Temple and Schur bounds for Cu₄ as a cubane

All 4 sites are Cu²⁺ (s = 1/2). H = Σ J Sᵢ·Sⱼ over 6 bonds (model values, cm⁻¹):
J = 50 on 2–4
J = 45 on 1–2
J = 40 on 1–3, 1–4, 2–3
J = 30 on 3–4
Bound E(S), the lowest energy of total spin S, and find the ground state's spin.

Bounds are rounded outwards (lower ones down, upper ones up), and the squared elements w and the terms of Schur's sum are rounded up. Errors and differences come from the printed numbers.

With S(…) summing spins, H is H₀ = 30 S₃·S₄ + 40 S₁·S(3,4) + 45 S(1,3,4)·S₂ plus V = −5 S₂·S₃ + 5 S₂·S₄. If S(3,4) and S(1,3,4) have spins a and b, H₀ has Kambe's levels ε = −5 a(a+1) − 2.5 b(b+1) + 22.5 S(S+1) − 54.375. Piece by piece,
  −5 S₂·S₃ ≥ −5×(1/2)×(1/2) = −1.25
  5 S₂·S₄ ≥ −5×(1/2)×(1/2 + 1) = −3.75
So V ≥ −1.25 − 3.75 = −5.

By Weyl, a sector's nth level is at least its nth ε − 5; ρ is this bound for n = 2. Its first Kambe state has ⟨H⟩ = η ≥ E, where each bond of V adds J × projection factors × the dot product of the groups it joins. V's squared elements w to other states follow from 6j symbols, and only nonzero ones are listed. Temple gives E ≥ η − Σw/(ρ − η) if η < ρ. The Schur complement gives E ≥ L if L < ρ and Σ w/(ε − 5 − L) ≤ η − L.

S = 1, 3 multiplets: (a, b) = (1, 3/2) at ε = −28.75, (1, 1/2) at −21.25, (0, 1/2) at −11.25.
  η = −28.75 − 5×(1/3)×(−5/4) + 5×(1/3)×(−5/4) = −28.75, and ρ = −26.25.
  To (0, 1/2) at −11.25: w = (−5 − 5)²×1/6 < 16.67
  Temple: E ≥ −28.75 − 16.67/2.5 ≥ −35.418, worse than Weyl's −33.75.
  Schur: L = −29.966 works, as 16.67/13.716 ≤ 1.2154 ≤ 1.216.

S = 0, 2 multiplets: (a, b) = (1, 1/2) at ε = −66.25, (0, 1/2) at −56.25.
  η = −66.25 − 5×(2/3)×(−3/4) + 5×(2/3)×(−3/4) = −66.25, and ρ = −61.25.
  To (0, 1/2) at −56.25: w = (−5 − 5)²×3/16 = 18.75
  Temple: E ≥ −66.25 − 18.75/5 ≥ −70.000.
  Schur: L = −68.751 works, as 18.75/7.501 ≤ 2.4997 ≤ 2.501.

Diagonalization certifies −29.6673 ≤ E(1) ≤ −29.6672. Errors from that upper end, relative to η − E ≈ −28.75 + 29.6672 = 0.9172, with Schur and Ritz keeping the lowest Kambe states exactly:
  Weyl: ≥ −33.75 (445%)
  Temple: ≥ −35.418 (627%)
  1 state: ≥ −29.966 (33%), ≤ −28.75 (100%)
  2 states: ≥ −29.985 (35%), ≤ −28.750 (100%)
Schur's bound holds at every size, but need not rise with it.
Second-order perturbation theory, −28.75 − 16.67/17.5 ≈ −29.703, is too low by 3.9% of η − E.

For other spins Weyl gives E(2) ≥ 56.25 from (1, 3/2). So S = 0 is lowest, by between −29.6673 + 66.25 = 36.5827 and −29.6672 + 68.751 = 39.0838 cm⁻¹.